Temple's bound with a proved gap for a 12-site piece of the triangular lattice in the Hubbard model

The sites, with one orbital each, lie on a triangular grid:

   1
 2   3   4   5
           6   7
     8   9
  10  11  12

The 17 nearest-neighbour bonds are 1–2–…–7, 8–9, 10–11–12, 1–3, 4–6, 5–7, 6–9, 8–10, 8–11, 9–11 and 9–12. The Hamiltonian is H = −t Σ hᵢⱼ + U Σ nᵢ↑nᵢ↓, where hᵢⱼ = Σσ (c†ᵢσ cⱼσ + h.c.) hops along a bond. Here t = 1 and U = 4, so energies are in units of t.

With six electrons and total spin 0, this finite lattice model has 15,730 multiplets, with energies E₀ ≤ E₁ ≤ …. We bound E₀ from both sides, using only products of the Hamiltonian with vectors.

Bounds are rounded outwards: lower ones (including Temple's ρ) down, and upper ones (the mean energies) up. Differences and percentages come from the printed numbers.

Temple's inequality says that a state with mean energy m and variance σ² gives E₀ ≥ m − σ²/(ρ − m), provided that m < ρ ≤ E₁. It follows from ⟨(H − E₀)(H − ρ)⟩ ≥ 0. A Ritz value for E₁ is an upper bound, so it can't serve as ρ. But the repulsion is positive, so no level Eⱼ falls as U grows, and at U = 0 all are known. The one-electron levels are −3.1406, −2.6147, −2.0048, −0.6530, −0.1947, 0.2623, 1 (three times), 1.4788, 1.7275 and 2.1392. Listing their occupations from the lowest up, the free singlets begin:

level | occupations | energy
E₀ | 222 | −15.5202
E₁ | 2211 | −14.1684
E₂ | 22101 | −13.7101
E₃ | 2121 | −13.5585
E₄ | 221001 | −13.2531
E₅ | 21201 | −13.1002
E₆ | 1221 | −13.0326
E₇ | 2202 | −12.8166
E₈ | 212001 | −12.6432
E₉ | 12201 | −12.5743
E₁₀–E₁₂ | 2210001, 22100001, 221000001 | −12.5154
E₁₃ | 22011 | −12.3583
E₁₄ | 2112 | −12.2067

The free E₁ gives ρ = −14.169, but at U = 4 the best trial state has m = −13.308479, which is above it. So start from E₁₄ ≥ −12.207 and raise U in steps, with the start and the steps planned from the numerical low spectrum up to the final U. Eⱼ ≥ x means that at most j levels lie below x, so finding i of them in a window under x leaves at most j − i below the window, there and at all larger U. Residuals verify each value to 10⁻⁴ (0.7 s in all, without the planning).

U | known | eigenvalues found below that | conclusion
0.2 | E₁₄ ≥ −12.207 | −12.2144, −12.3073, −12.3317, −12.3631, −12.4108, −12.4792, −12.6234 | E₇ ≥ −12.624
0.5 | E₇ ≥ −12.624 | −12.6363, −12.6775 | E₅ ≥ −12.678
0.8 | E₅ ≥ −12.678 | −12.71091 | E₄ ≥ −12.712
1.25 | E₄ ≥ −12.712 | −12.7348, −12.8318 | E₂ ≥ −12.832
2.5 | E₂ ≥ −12.832 | −12.8523 | E₁ ≥ −12.853

So ρ = −12.853 is valid at U = 4, whereas such a chain from E₁₀ or E₁₃ is estimated to end near −13.37 or −13.35. The trial states are Lanczos vectors grown from the free ground singlet, which has Σ⟨nᵢ↑nᵢ↓⟩ = 2×0.0887 + 0.1317 + 0.0478 + 0.0839 + 0.1072 + 0.0350 + 0.0481 + 0.0594 + 0.0162 + 0.0955 + 0.0143 = 0.8165, and so m ≈ −15.5202 + 4×0.8165. The tridiagonal matrix begins with −12.26, −3.53, 3.34, 1.93, 7.00 on its diagonal and 3.02, 3.90, 5.79, 8.84 beside it. Lehmann's bound is Temple's for the vector of the same Krylov space that makes it highest. Widths are shares of the 1.05 that m gains in all.

Lanczos steps | m ≥ E₀ | σ² | ρ − m | Temple | width | Lehmann | width
0 | −12.254 | 9.12 | −0.599 | no bound | – | no bound | –
1 | −13.197 | 1.35 | 0.344 | −17.2 | 381% | −16.8 | 343%
2 | −13.285 | 0.192 | 0.432 | −13.73 | 42% | −13.67 | 37%
3 | −13.300 | 0.0876 | 0.447 | −13.50 | 19% | −13.43 | 12%
4 | −13.306 | 0.0175 | 0.453 | −13.345 | 3.7% | −13.336 | 2.9%
6 | −13.30829 | 0.00126 | 0.45529 | −13.3111 | 0.27% | −13.3104 | 0.20%
8 | −13.30844 | 0.000240 | 0.45544 | −13.30897 | 0.050% | −13.30875 | 0.030%
10 | −13.308471 | 0.000050 | 0.455471 | −13.30859 | 0.011% | −13.308528 | 0.0054%
12 | −13.308479 | 0.000016 | 0.455479 | −13.308515 | 0.0034% | −13.308495 | 0.0015%

Taking E₀ ≈ −13.308479, after two steps the upper bound is off by 0.023 and Temple's by 0.42. The inequality allows the admixed states to sit at ρ, 0.455 above E₀, while their typical excitation energy σ²/(m − E₀) is 0.192/0.023 ≈ 8.3. The numerical E₁ ≈ −12.333 in place of ρ would narrow Temple's last bracket by a factor of 2.14. Temple's last bound is −13.308515, and Lehmann's best gives −13.308495 ≤ E₀ ≤ −13.308479. This singlet is nondegenerate, with the next at least 0.455479 higher.